Spectral gap of a quantum graph with 13 vertices and 19 wires

The wires are AB, AC, BC, GI, GK, HJ, IJ of length 1; BL, HK, JK of length 2; AD, CF, DE, DI, EG, EH, EK, FH, FM of length 4. The Hamiltonian is −d²/dx², with ψ continuous and outgoing slopes that add up to zero at each vertex, so λ₁ = 0. Bound the gap λ₂. Does an extra wire raise it or lower it?

Bounds are rounded outwards (lower ones down, upper ones up). Percentages and ratios come from the printed bounds.

Cutting BL or FM disconnects the graph, so rearrangement compares it only with an interval of the same length 49 (Nicaise): λ₂ ≥ π²/2401 ≥ 0.00411.

From above, take ψ linear on each wire, with A = 10, B = 11, C = 11, D = −1, E = −7, F = 8, G = −7, H = −5, I = −6, J = −6, K = −7, L = 12, M = 12.

wire | ℓ | ∫ψ′² | ∫ψ | ∫ψ²
AB | 1 | 1 | 21/2 | 331/3
AC | 1 | 1 | 21/2 | 331/3
AD | 4 | 121/4 | 18 | 364/3
BC | 1 | 0 | 11 | 121
BL | 2 | 1/2 | 23 | 794/3
CF | 4 | 9/4 | 38 | 364
DE | 4 | 9 | −16 | 76
DI | 4 | 25/4 | −14 | 172/3
EG | 4 | 0 | −28 | 196
EH | 4 | 1 | −24 | 436/3
EK | 4 | 0 | −28 | 196
FH | 4 | 169/4 | 6 | 196/3
FM | 4 | 4 | 40 | 1216/3
GI | 1 | 1 | −13/2 | 127/3
GK | 1 | 0 | −7 | 49
HJ | 1 | 1 | −11/2 | 91/3
HK | 2 | 2 | −12 | 218/3
IJ | 1 | 0 | −6 | 36
JK | 2 | 1/2 | −13 | 254/3
all | 49 | 102 | −3 | 2548

With its mean removed, λ₂ ≤ 102/(2548 − (−3)²/49) = 4998/124843 ≤ 0.04004.

On all such functions, ∫ψ′² − 0.039∫ψ² has the diagonal (2.172, 2.448, 2.172, 0.594, 0.792, 0.594, 2.172, 1.857, 2.172, 2.448, 2.133, 0.474, 0.198) and the off-diagonals −1.0065 for ℓ = 1, −0.513 for ℓ = 2 and −0.276 for ℓ = 4. Of its pivots 2.17, 1.98, 0.611, 0.469, 0.630, 0.442, 2.05, 1.52, 1.36, 0.832, −2.60, 0.063, 0.014, one is negative, so these functions' gap exceeds 0.039. The rest of a general ψ vanishes at the vertices, adds its energy without a cross term, and costs at least π²/16. By Cauchy–Schwarz, 1/λ₂ ≤ 1/0.039 + 16/π², so λ₂ ≥ 0.03668. Dividing the wires into equal elements, the same two arguments give:

length | nodes | lower | upper | width/upper | time
1 | 43 | 0.03845 | 0.03861 | 0.41% | 3 ms
1/2 | 92 | 0.038470 | 0.038509 | 0.10% | 9 ms
1/4 | 190 | 0.0384759 | 0.0384853 | 0.024% | 30 ms
1/8 | 386 | 0.0384771 | 0.0384796 | 0.0065% | 0.1 s

On a wire of length ℓ, a solution of energy k² is fixed by its end values, which allows an exact count. The number of levels below k² is Σ⌊kℓ/π⌋ plus the number of negative Gaussian pivots of the vertex matrix with diagonal Σ cot kℓ and off-diagonals −1/sin kℓ.

Here every kℓ is below π, so only the pivots count.

k | pivots, A to M | count
0.19615 | 11.1, 10.1, 3.11, 2.36, 3.16, 2.21, 10.4, 7.67, 6.83, 4.07, −15.0, 0.300, 0.00027 | 1
0.19616 | 11.1, 10.1, 3.11, 2.36, 3.16, 2.21, 10.4, 7.67, 6.83, 4.07, −15.0, 0.300, −0.00011 | 2

The count alone gives 0.0384748 ≤ λ₂ ≤ 0.0384788, and its lower bound is 9.4 times the first one. The elements' best lower bound is sharper, so in all 0.0384771 ≤ λ₂ ≤ 0.0384788.

An extra wire adds both a connection and some length. The same count is repeated for four of the 78 pairs of vertices, starting where the trial ψ differs most.

added | ℓ | trial ψ at its vertices | new λ₂ ≥ | new λ₂ ≤ | change of midpoint
EL | 1 | −7, 12 | 0.055318 | 0.055319 | +44%
EL | 3 | −7, 12 | 0.052483 | 0.052484 | +36%
EL | 8 | −7, 12 | 0.046705 | 0.046706 | +21%
CJ | 1 | 11, −6 | 0.057132 | 0.057133 | +48%
CJ | 3 | 11, −6 | 0.053490 | 0.053491 | +39%
CJ | 8 | 11, −6 | 0.045406 | 0.045407 | +18%
DK | 1 | −1, −7 | 0.040576 | 0.040577 | +5.5%
DK | 3 | −1, −7 | 0.039213 | 0.039214 | +1.9%
DK | 8 | −1, −7 | 0.036933 | 0.036934 | −4.0%
GI | 1 | −7, −6 | 0.038018 | 0.038019 | −1.2%
GI | 3 | −7, −6 | 0.036836 | 0.036837 | −4.3%
GI | 8 | −7, −6 | 0.033759 | 0.033760 | −12%

Among these, the largest rise is 48%, for CJ of length 1, and the largest fall is 12%, for GI of length 8.